He₄⁷⁺ as an even chain: a two-sided bound from Temple's inequality, with the next level bounded by Sturmians

An electron moves around these fixed nuclei, with positions (x, y, z) in bohr:
  1: charge 2 at (0, 0, −0.75)
  2: charge 2 at (0, 0, −0.25)
  3: charge 2 at (0, 0, 0.25)
  4: charge 2 at (0, 0, 0.75)
E is the ground-state energy. In atomic units, without the constant repulsion between the nuclei, H = −∇²/2 + V, where V is the sum over the nuclei of −(charge)/(distance from the nucleus). Write Δ for ∇².
A variational calculation with many Gaussians gives E ≈ −11.405 (computed). It guides the search, but the proof does not rely on it. The task is to bound E from both sides, without a basis set. Proved bounds are rounded outwards at each step, and the window comes from the printed bounds.

Let E₁ be the next level among states that are even in x, y and z, as the lowest one is. On these states (H − E)(H − E₁) ≥ 0, as no level lies between. For a trial state with mean ⟨H⟩ < E₁ and variance σ² = ⟨H²⟩ − ⟨H⟩², that gives
  ⟨H⟩ − σ²/(E₁ − ⟨H⟩) ≤ E ≤ ⟨H⟩ (Temple's inequality).
E₁ may be replaced by a proved lower bound that is still above ⟨H⟩, but not by a variational estimate, which is too high. So first bound E₁ from below.

Let T = (k² − ∇²)/2. By the Birman–Schwinger principle, H has as many levels below −k²/2 as −kT⁻¹V has eigenvalues above k. For one nucleus of charge Z, that operator's eigenvalues are Z/n, and its eigenfunctions are the Sturmians of shell n, which are hydrogen-like orbitals that all have the exponent k. Keep the shells n ≤ N on each nucleus, and raise its other eigenvalues to Z/(N + 1). In the inner product ⟨f|T|g⟩, that gives
  −kT⁻¹V ≤ C + F,
where the number C is the sum of Z/(N + 1) over the nuclei, and F is the sum of Z(1/n − 1/(N + 1)) times the projection on each shell that is kept. F has finite rank, so its eigenvalues are those of a small matrix of the Sturmians' overlaps. These are polynomials times exponentials, such as (1 + kR) exp(−kR) for two 1s Sturmians a distance R apart. If C plus F's second largest eigenvalue on these states is at most k, then E₁ ≥ −k²/2. Each step tries one more shell on each group of nuclei, up to N = 3, and keeps the best if it gains enough. Here are the smallest such k, rounded up, as shells are added, where N is listed for the groups of nuclei {1, 4} and {2, 3}:
  N | size of the matrix | C | k | F's two largest eigenvalues | −k²/2, rounded down
  1, 1 | 2 | 4.000 | 4.77 | 1.551, 0.767 | −11.4
  2, 1 | 4 | 3.333 | 4.34 | 1.962, 0.999 | −9.5
  1, 2 | 4 | 3.333 | 4.31 | 2.166, 0.973 | −9.3 (kept)
  2, 2 | 6 | 2.667 | 3.85 | 2.674, 1.175 | −7.5 (kept)
  1, 3 | 8 | 3.000 | 4.17 | 2.524, 1.169 | −8.7
  3, 2 | 10 | 2.333 | 3.64 | 3.049, 1.300 | −6.7 (kept)
  2, 3 | 10 | 2.333 | 3.71 | 3.059, 1.369 | −6.9
  3, 3 | 14 | 2.000 | 3.5 | 3.446, 1.495 | −6.2 (kept)
At k = 3.5, the condition was verified in interval arithmetic, which proves E₁ ≥ −6.2.

Terms that are alike share a coefficient, and are written as sums:
  Σ is over all the nuclei
  Σ_A is over nuclei 1 and 4
  Σ_B is over nuclei 2 and 3
  Σ_K is over the pairs (1, 2) and (4, 3), 0.50 apart
  Σ_L is over the pair (2, 3), 0.50 apart
Inside a sum, a is the electron's distance from the first nucleus and b from the second. So |∇a| = 1 and Δa = 2/a, and c = ∇a·∇b is the cosine of the angle between the directions to the two nuclei. Also r² = x² + y² + z².

Now take ψ = P, with P a combination of Slater-like functions, so that Hψ = VP − ΔP/2. The variance is the mean square of Hψ/ψ − ⟨H⟩, the deviation of the local energy. The tables of regions show where that is large, but do not steer the search. Each round scans a fixed list of functions, with exponents and constants sized from the variational calculation, skipping any that are nearly combinations of those in use. Of the candidates that do not raise ⟨H⟩ too far, it keeps the one that gives the least σ². The others shown are sampled afterwards, favouring a low σ² or ⟨H⟩ but leaving out near-ties with the one kept. These rounds are only computed, and the last state is then treated rigorously.

Using the computed E, draw an exponent at random near 0.9√(−2E), and round it. Start with equal orbitals on all the nuclei, P = Σ(exp(−4.5a)).
Then ⟨H⟩ ≈ −10.5 and σ² ≈ 48. Temple's correction is about 48/4.3 ≈ 11.

Round 1. The variance comes from these regions:
  region | probability | share of σ² | mean deviation there
  within 0.2 of nucleus 1 or 4 | 11% | 56% | 10
  within 0.2 of nucleus 2 or 3 | 14% | 33% | 4
  elsewhere | 75% | 11% | −2.0
Some of the candidates have these Laplacians:
  f = Σ_L((a + b) exp(−2.25a − 2.25b)), Δf = Σ_L((2/a − 4.5(a + b)/a + 2/b − 4.5(a + b)/b − 9(1 + c) + 10.125(1 + c)(a + b)) exp(−2.25a − 2.25b)).
  f = exp(−4.5√(0.2 + r²)), Δf = (20.25r²/(0.2 + r²) + 4.5r²/((0.2 + r²)√(0.2 + r²)) − 13.5/√(0.2 + r²)) exp(−4.5√(0.2 + r²)).
  f = Σ_B(exp(−4.5a)/(1 + a)), Δf = Σ_B((−9/(a(1 + a)) + 20.25/(1 + a) − 2/(a(1 + a)²) + 9/(1 + a)² + 2/(1 + a)³) exp(−4.5a)).
  f = Σ_K(exp(−4.5a)/(1 + b)), Δf = Σ_K((−9/(a(1 + b)) + 20.25/(1 + b) − 2/(b(1 + b)²) + 9c/(1 + b)² + 2/(1 + b)³) exp(−4.5a)).
  f = exp(−4.5√(0.5 + r²)), Δf = (20.25r²/(0.5 + r²) + 4.5r²/((0.5 + r²)√(0.5 + r²)) − 13.5/√(0.5 + r²)) exp(−4.5√(0.5 + r²)).
With the coefficients that minimize σ² for each of the 81 candidates, the results include:
  function | its coefficient | ⟨H⟩ | σ²
  Σ_L((a + b) exp(−2.25a − 2.25b)) | 7.9 | −11.26 | 3.28
  exp(−4.5√(0.2 + r²)) | 12 | −11.29 | 4.73
  Σ_B(exp(−4.5a)/(1 + a)) | −0.21 | −10.30 | 46.7
  Σ_L(exp(−4.5b)/(1 + a) + exp(−4.5a)/(1 + b)) | 0.71 | −10.75 | 45.7
  Σ_K(exp(−4.5a)/(1 + b)) | −0.65 | −10.86 | 42.7
  exp(−4.5√(0.5 + r²)) | 34 | −11.28 | 3.61
Keep Σ_L((a + b) exp(−2.25a − 2.25b)). Rounded, P = Σ(exp(−4.5a)) + 8 Σ_L((a + b) exp(−2.25a − 2.25b)).
Then ⟨H⟩ ≈ −11.26 and σ² ≈ 3.3. Temple's correction is about 3.3/5.1 ≈ 0.65.

Round 2. The variance comes from these regions:
  region | probability | share of σ² | mean deviation there
  within 0.2 of nucleus 1 or 4 | 3% | 30% | 2
  within 0.2 of nucleus 2 or 3 | 11% | 29% | −2.3
  in between | 84% | 40% | 0.2
  over 1 from every nucleus | 2% | 1% | 1.4
Some of the candidates have these Laplacians:
  f = Σ_L(exp(−3.6a − 0.9b) + exp(−0.9a − 3.6b)), Δf = Σ_L((−7.2/a − 1.8/b + 0.81(17 + 8c)) exp(−3.6a − 0.9b) + (−1.8/a − 7.2/b + 0.81(17 + 8c)) exp(−0.9a − 3.6b)).
  f = Σ_L(exp(−4.5a − 2.25b) + exp(−2.25a − 4.5b)), Δf = Σ_L((−9/a − 4.5/b + 5.0625(5 + 4c)) exp(−4.5a − 2.25b) + (−4.5/a − 9/b + 5.0625(5 + 4c)) exp(−2.25a − 4.5b)).
  f = Σ_K((a − b) exp(−4.5a)), Δf = Σ_K((2/a − 2/b − 18 + 9b/a + 20.25a − 20.25b + 9c) exp(−4.5a)).
  f = Σ_K(ab exp(−7.5a − 7.5b)), Δf = Σ_K((2a/b + 2b/a − 15a(2 + c) − 15b(2 + c) + 2c + 112.5ab(1 + c)) exp(−7.5a − 7.5b)).
With the coefficients that minimize σ² for each of the 80 candidates, the results include:
  function | its coefficient | ⟨H⟩ | σ²
  Σ_L(exp(−3.6a − 0.9b) + exp(−0.9a − 3.6b)) | 2.5 | −11.32 | 1.29
  Σ_L(exp(−4.5a − 2.25b) + exp(−2.25a − 4.5b)) | 2.9 | −11.30 | 1.38
  Σ_K((a − b) exp(−4.5a)) | 0.78 | −11.34 | 1.45
  Σ_K(ab exp(−7.5a − 7.5b)) | 90 | −11.30 | 2.56
  Σ_L(exp(−4.5b)/(1 + a) + exp(−4.5a)/(1 + b)) | 1.8 | −11.30 | 1.71
Keep Σ_L(exp(−3.6a − 0.9b) + exp(−0.9a − 3.6b)). Rounded, P = Σ(exp(−4.5a)) + 10 Σ_L((a + b) exp(−2.25a − 2.25b)) + 2.5 Σ_L(exp(−3.6a − 0.9b) + exp(−0.9a − 3.6b)).
Then ⟨H⟩ ≈ −11.33 and σ² ≈ 1.3. Temple's correction is about 1.3/5.1 ≈ 0.25.

Round 3. The variance comes from these regions:
  region | probability | share of σ² | mean deviation there
  within 0.2 of nucleus 1 or 4 | 2% | 18% | −1.9
  within 0.2 of nucleus 2 or 3 | 14% | 21% | within ±0.05
  in between | 83% | 60% | within ±0.05
  over 1 from every nucleus | 1% | 1% | 1.1
Some of the candidates have these Laplacians:
  f = Σ_K(a exp(−4.5b)), Δf = Σ_K((2/a − 9a/b + 20.25a − 9c) exp(−4.5b)).
  f = Σ_K(exp(−2.25a − 2.25b)), Δf = Σ_K((−4.5/a − 4.5/b + 10.125(1 + c)) exp(−2.25a − 2.25b)).
  f = Σ_K(exp(−3.6a − 0.9b)), Δf = Σ_K((−7.2/a − 1.8/b + 0.81(17 + 8c)) exp(−3.6a − 0.9b)).
With the coefficients that minimize σ² for each of the 79 candidates, the results include:
  function | its coefficient | ⟨H⟩ | σ²
  Σ_K(a exp(−4.5b)) | −3.9 | −11.372 | 0.582
  Σ_K((a − b) exp(−4.5a)) | 0.58 | −11.345 | 1.08
  Σ_K(exp(−2.25a − 2.25b)) | 7.2 | −11.387 | 0.441
  Σ_L(exp(−4.5b)/(1 + a) + exp(−4.5a)/(1 + b)) | −2.6 | −11.327 | 1.08
  Σ_K(exp(−3.6a − 0.9b)) | −4.7 | −11.386 | 0.297
Keep Σ_K(exp(−3.6a − 0.9b)). Rounded, P = Σ(exp(−4.5a)) − 10 Σ_L((a + b) exp(−2.25a − 2.25b)) − 7 Σ_L(exp(−3.6a − 0.9b) + exp(−0.9a − 3.6b)) − 4.7 Σ_K(exp(−3.6a − 0.9b)).
Then ⟨H⟩ ≈ −11.385 and σ² ≈ 0.30. Temple's correction is about 0.30/5.2 ≈ 0.058.

Round 4. The variance comes from these regions:
  region | probability | share of σ² | mean deviation there
  within 0.2 of nucleus 1 or 4 | 3% | 6% | 0.2
  within 0.2 of nucleus 2 or 3 | 14% | 18% | −0.2
  in between | 82% | 74% | within ±0.05
  over 1 from every nucleus | 1% | 2% | 0.8
Some of the candidates have these Laplacians:
  f = Σ_K((b² − a²) exp(−15b)), Δf = Σ_K((30a²/b − 90b − 225a² + 60ac + 225b²) exp(−15b)).
  f = Σ_L(exp(−3a − 3b)), Δf = Σ_L((−6/a − 6/b + 18 + 18c) exp(−3a − 3b)).
  f = Σ_L(b² exp(−4.5a) + a² exp(−4.5b)), Δf = Σ_L((6 − 9b²/a + 20.25b² − 18bc) exp(−4.5a) + (6 − 9a²/b + 20.25a² − 18ac) exp(−4.5b)).
  f = z² exp(−6√(0.2 + r²)), Δf = (2 + 36r²z²/(0.2 + r²) + 6r²z²/((0.2 + r²)√(0.2 + r²)) − 42z²/√(0.2 + r²)) exp(−6√(0.2 + r²)).
  f = Σ_A(exp(−4.5a)), Δf = Σ_A((20.25 − 9/a) exp(−4.5a)).
With the coefficients that minimize σ² for each of the 78 candidates, the results include:
  function | its coefficient | ⟨H⟩ | σ²
  Σ_K((b² − a²) exp(−15b)) | no gain (meaning under about 1%)
  Σ_K(exp(−2.25a − 2.25b)) | −3.2 | −11.4000 | 0.0835
  Σ_L(exp(−3a − 3b)) | 3.8 | −11.3995 | 0.121
  Σ_L(b² exp(−4.5a) + a² exp(−4.5b)) | −1.0 | −11.3964 | 0.121
  z² exp(−6√(0.2 + r²)) | −82 | −11.4021 | 0.0543
  Σ_A(exp(−4.5a)) | 4.4 | −11.3973 | 0.145
Keep z² exp(−6√(0.2 + r²)). Rounded, P = Σ(exp(−4.5a)) − 10 Σ_L((a + b) exp(−2.25a − 2.25b)) − 7.7 Σ_L(exp(−3.6a − 0.9b) + exp(−0.9a − 3.6b)) − 5 Σ_K(exp(−3.6a − 0.9b)) − 82z² exp(−6√(0.2 + r²)).
Then ⟨H⟩ ≈ −11.402 and σ² ≈ 0.056. Temple's correction is about 0.056/5.2 ≈ 0.011.

Round 5. The variance comes from these regions:
  region | probability | share of σ² | mean deviation there
  within 0.2 of nucleus 1 or 4 | 3% | 6% | −0.07
  within 0.2 of nucleus 2 or 3 | 14% | 39% | 0.05
  in between | 82% | 49% | −0.01
  over 1 from every nucleus | 1% | 6% | 0.6
Some of the candidates have these Laplacians:
  f = Σ_K((a² − b²) exp(−6a)), Δf = Σ_K((−36a + 12b²/a + 36a² − 36b² + 24bc) exp(−6a)).
  f = Σ_K(a² exp(−4.5b)), Δf = Σ_K((6 − 9a²/b + 20.25a² − 18ac) exp(−4.5b)).
  f = Σ_L(ab exp(−2.25a − 2.25b)), Δf = Σ_L((2a/b + 2b/a − 4.5a(2 + c) − 4.5b(2 + c) + 2c + 10.125ab(1 + c)) exp(−2.25a − 2.25b)).
With the coefficients that minimize σ² for each of the 77 candidates, the results include:
  function | its coefficient | ⟨H⟩ | σ²
  Σ_K(exp(−2.25a − 2.25b)) | −1.4 | −11.4025 | 0.0347
  Σ_K((a² − b²) exp(−6a)) | no gain
  Σ_K(a² exp(−4.5b)) | 1.6 | −11.4038 | 0.0208
  Σ_L(ab exp(−2.25a − 2.25b)) | 5.0 | −11.4038 | 0.0335
  Σ_A(exp(−4.5a)) | 0.64 | −11.4021 | 0.0471
Keep Σ_K(a² exp(−4.5b)). Rounded, P = Σ(exp(−4.5a)) − 11 Σ_L((a + b) exp(−2.25a − 2.25b)) − 8.2 Σ_L(exp(−3.6a − 0.9b) + exp(−0.9a − 3.6b)) − 5 Σ_K(exp(−3.6a − 0.9b)) − 50z² exp(−6√(0.2 + r²)) + 1.6 Σ_K(a² exp(−4.5b)).
Then ⟨H⟩ ≈ −11.4038 and σ² ≈ 0.021. Temple's correction is about 0.021/5.2 ≈ 0.0040.

Round 6. The variance comes from these regions:
  region | probability | share of σ² | mean deviation there
  within 0.2 of nucleus 1 or 4 | 3% | 22% | 0.07
  within 0.2 of nucleus 2 or 3 | 14% | 29% | 0.13
  in between | 82% | 46% | −0.03
  over 1 from every nucleus | 1% | 3% | 0.27
Some of the candidates have these Laplacians:
  f = Σ_A(exp(−6a)), Δf = Σ_A((36 − 12/a) exp(−6a)).
  f = Σ_K(ab exp(−3a − 3b)), Δf = Σ_K((2a/b + 2b/a − 6a(2 + c) − 6b(2 + c) + 2c + 18ab(1 + c)) exp(−3a − 3b)).
  f = Σ_L(ab exp(−7.5a − 7.5b)), Δf = Σ_L((2a/b + 2b/a − 15a(2 + c) − 15b(2 + c) + 2c + 112.5ab(1 + c)) exp(−7.5a − 7.5b)).
  f = z² exp(−4.5√(0.2 + r²))/(0.2 + r²), Δf = (2/(0.2 + r²) − 31.5z²/((0.2 + r²)√(0.2 + r²)) − 14z²/(0.2 + r²)² + 20.25r²z²/(0.2 + r²)² + 22.5r²z²/((0.2 + r²)²√(0.2 + r²)) + 8r²z²/(0.2 + r²)³) exp(−4.5√(0.2 + r²)).
With the coefficients that minimize σ² for each of the 73 candidates, the results include:
  function | its coefficient | ⟨H⟩ | σ²
  Σ_K((a − b) exp(−4.5a)) | −0.13 | −11.40378 | 0.0197
  Σ_A(exp(−6a)) | 0.23 | −11.40406 | 0.0156
  Σ_K(ab exp(−3a − 3b)) | −8.3 | −11.40429 | 0.0111
  Σ_L(ab exp(−7.5a − 7.5b)) | 30 | −11.40387 | 0.0171
  z² exp(−4.5√(0.2 + r²))/(0.2 + r²) | 9.5 | −11.40419 | 0.00977
Keep z² exp(−4.5√(0.2 + r²))/(0.2 + r²). Rounded, P = Σ(exp(−4.5a)) − 12.7 Σ_L((a + b) exp(−2.25a − 2.25b)) − 9.3 Σ_L(exp(−3.6a − 0.9b) + exp(−0.9a − 3.6b)) − 5.4 Σ_K(exp(−3.6a − 0.9b)) − 110z² exp(−6√(0.2 + r²)) + 2.2 Σ_K(a² exp(−4.5b)) + 9z² exp(−4.5√(0.2 + r²))/(0.2 + r²).
Then ⟨H⟩ ≈ −11.4042 and σ² ≈ 0.010. Temple's correction is about 0.010/5.2 ≈ 0.0019.

Round 7. The variance comes from these regions:
  region | probability | share of σ² | mean deviation there
  within 0.2 of nucleus 1 or 4 | 3% | 27% | 0.02
  within 0.2 of nucleus 2 or 3 | 14% | 14% | 0.04
  in between | 82% | 56% | −0.01
  over 1 from every nucleus | 1% | 3% | 0.17
Some of the candidates have these Laplacians:
  f = Σ_K(exp(−4.5a)/(0.5 + b)), Δf = Σ_K((−9/(a(0.5 + b)) + 20.25/(0.5 + b) − 2/(b(0.5 + b)²) + 9c/(0.5 + b)² + 2/(0.5 + b)³) exp(−4.5a)).
  f = Σ_K(exp(−4.5a − 2.25b)), Δf = Σ_K((−9/a − 4.5/b + 5.0625(5 + 4c)) exp(−4.5a − 2.25b)).
  f = Σ_K((a − b)² exp(−2.25a − 2.25b)), Δf = Σ_K((4(a − b)/a − 4.5(a − b)²/a − 4(a − b)/b − 4.5(a − b)²/b + 4(1 − c) + 10.125(1 + c)(a − b)²) exp(−2.25a − 2.25b)).
  f = Σ_A(a² exp(−15a)), Δf = Σ_A((6 − 90a + 225a²) exp(−15a)).
  f = Σ_L((a − b)² exp(−2.25a − 2.25b)), Δf = Σ_L((4(a − b)/a − 4.5(a − b)²/a − 4(a − b)/b − 4.5(a − b)²/b + 4(1 − c) + 10.125(1 + c)(a − b)²) exp(−2.25a − 2.25b)).
  f = Σ_K((a + b)² exp(−2.25a − 2.25b)), Δf = Σ_K((4(a + b)/a − 4.5(a + b)²/a + 4(a + b)/b − 4.5(a + b)²/b + 4(1 + c) − 18(1 + c)(a + b) + 10.125(1 + c)(a + b)²) exp(−2.25a − 2.25b)).
With the coefficients that minimize σ² for each of the 72 candidates, the results include:
  function | its coefficient | ⟨H⟩ | σ²
  Σ_K(exp(−4.5a)/(0.5 + b)) | 0.57 | −11.40436 | 0.00616
  Σ_K(exp(−4.5a − 2.25b)) | 0.56 | −11.40438 | 0.00700
  Σ_K((a − b)² exp(−2.25a − 2.25b)) | 0.44 | −11.40417 | 0.00964
  Σ_A(a² exp(−15a)) | −3.4 | −11.40424 | 0.00890
  Σ_L((a − b)² exp(−2.25a − 2.25b)) | no gain
  Σ_K((a + b)² exp(−2.25a − 2.25b)) | 0.11 | −11.40417 | 0.00945
Keep Σ_K(exp(−4.5a)/(0.5 + b)). Rounded, P = Σ(exp(−4.5a)) − 14 Σ_L((a + b) exp(−2.25a − 2.25b)) − 10.2 Σ_L(exp(−3.6a − 0.9b) + exp(−0.9a − 3.6b)) − 6.8 Σ_K(exp(−3.6a − 0.9b)) − 94z² exp(−6√(0.2 + r²)) + 2.6 Σ_K(a² exp(−4.5b)) + 8z² exp(−4.5√(0.2 + r²))/(0.2 + r²) + 0.57 Σ_K(exp(−4.5a)/(0.5 + b)).
Then ⟨H⟩ ≈ −11.4044 and σ² ≈ 0.0063. Temple's correction is about 0.0063/5.2 ≈ 0.0012.
One more round still finds a gain, but only seven rounds were planned, so stop here.

For the last state kept, integration with interval arithmetic on boxes, with separate bounds at the nuclei and far away, gives −11.40440 ≤ ⟨H⟩ ≤ −11.40430 and σ² ≤ 0.00633. Temple's correction is at most 0.00633/5.20 ≤ 0.00122, which proves −11.40562 ≤ E ≤ −11.40430, a window of 0.0013.